Casimir inequalities for the spin-½ Heisenberg J₁–J₂ chain

Each site n ∈ ℤ has a spin Sₙ of length ½ (ħ = 1), and

H = Σₙ [Sₙ·Sₙ₊₁ + Sₙ·Sₙ₊₂].

Bound the ground-state energy per site, e, in exact rationals by adding angular momenta.

Bounds and percentage ranges are rounded outwards (lower ends down, upper ends up), but a fraction's decimal after ≈ is rounded to the nearest. The gap and percentages come from the printed bounds.

Averaged over n, let x = ⟨Sₙ·Sₙ₊₁⟩ and y = ⟨Sₙ·Sₙ₊₂⟩, so that e = x + y. A block here is two groups of spins, with one coupling inside each and one between them. The pairs in a group of total length A add up to [A(A + 1) − Σs(s + 1)]/2, and groups of lengths A ≥ B have a scalar product in [−B(A + 1), AB]. A block's lowest level is a linear inequality on the means, and a linear program combines these.

Single bonds give x ≥ −3/4 and y ≥ −3/4, so e ≥ −3/4 − 3/4 = −3/2 = −1.5.

Blocks of three spins:
- (S₁ + S₂ + S₃)² ≥ 3/4 (spin ½ or more) puts its three pairs' sum at or above (3/4 − 3×3/4)/2, so 2x + y ≥ −3/4 (the last optimum had −9/4).
- S₃·(S₁ + S₅) ≥ −½×(1 + 1), so y ≥ −1/2 (was −3/4).
Then e = (1/2)(2x + y) + (1/2)y ≥ −3/8 − 1/4 = −5/8 = −0.625. An optimal point is x = −1/8, y = −1/2. Such blocks of four, five or six gain nothing in x and y alone.

Bring in the uncoupled p = ⟨Sₙ·Sₙ₊₃⟩ and q = ⟨Sₙ·Sₙ₊₄⟩, which must cancel in the end:
- With S₁ + S₂ + S₄ + S₅ of length 0, 1 or 2, 4 S₃·(S₁ + S₂ + S₄ + S₅) + S₁·S₂ + S₁·S₄ + S₁·S₅ + S₂·S₄ + S₂·S₅ + S₄·S₅ is at least 0 − 3/2 = −3/2, −4 − 1/2 = −9/2 or −6 + 3/2 = −9/2, so 10x + 9y + 2p + q ≥ −9/2.
- With S₁ + S₂ of length 0 or 1, −2 S₅·(S₁ + S₂) + S₁·S₂ is at least 0 − 3/4 = −3/4 or −1 + 1/4 = −3/4, so x − 2p − 2q ≥ −3/4.
- (S₁ + S₃ + S₅)² ≥ 3/4 (spin ½ or more) puts its three pairs' sum at or above (3/4 − 3×3/4)/2, so 2y + q ≥ −3/4.
Then e = (1/11)(10x + 9y + 2p + q) + (1/11)(x − 2p − 2q) + (1/11)(2y + q) ≥ −9/22 − 3/44 − 3/44 = −6/11 ≈ −0.5455. An optimal point is x = −1/22, y = −1/2, p = 9/88, q = 1/4.

All two-group blocks of up to six among seven consecutive spins, with 6 unknowns, stay at −6/11. The uncoupled p and q were picked with hindsight, by trying subsets of the means in this program's certificate.

From above, take products of blocks in which two groups at full length are coupled to their least total spin. The projection theorem gives the moments, and a bond between blocks has their product. Periods of 1, 2, 3, 4 and 6 sites were searched.
- Single spins, repeated every four sites: point S₁, S₄ up and S₂, S₃ down. Then x = (−2×1/4 + 2×1/4)/4 = 0 and y = −1/4, so e ≤ −1/4 = −0.25.
- Pairs, repeated every two sites: couple S₁ with S₂ to a singlet, so that ⟨S₁·S₂⟩ = −3/4. Then x = (−3/4 + 0)/2 = −3/8 and y = 0, so e ≤ −3/8 = −0.375.
- Up to four spins, repeated every four sites: couple S₁ + S₄ (spin 1) with S₂ + S₃ (spin 1) to a singlet, so that, for example, ⟨S₁·S₂⟩ = −1/2. Then x = (−2×1/2 + 1/4 + 0)/4 = −3/16 and y = (−2×1/2 + 2×0)/4 = −1/4, so e ≤ −7/16 = −0.4375.

Numerically, weighted clusters of 13 spins certify e ≥ −0.4962 (2 s), and a matrix-product state of bond dimension 32 certifies e ≤ −0.4862 (0.6 s). The gap between the rational bounds −6/11 and −7/16 is 0.108, about 22% of |e| ≈ 0.4862. By the numerical bounds, the rational lower bound's own error is 45 to 55% of that gap.

The matrix-product state has x = −0.129, y = −0.357, p = 0.100 and q = 0.104 (uncertified). Its excess over −6/11 is the sum of each inequality's slack times its multiplier:

inequality | slack | multiplier | product
10x + 9y + 2p + q ≥ −9/2 | 0.301 | 1/11 | 0.027
x − 2p − 2q ≥ −3/4 | 0.213 | 1/11 | 0.019
2y + q ≥ −3/4 | 0.140 | 1/11 | 0.013

These products, from the rounded means, add up to 0.059.

With coupling J on the y bonds, e = x + Jy. Keep to coupled pairs. Other blocks then matter too:
- S₂·(S₁ + S₃) ≥ −½×(1 + 1), so x ≥ −1/2.

J | optimal x, y | e ≥
0 to 1/2 | −1/2, 1/4 | −1/2 + (1/4)J
1/2 to 4 | −1/8, −1/2 | −1/8 − (1/2)J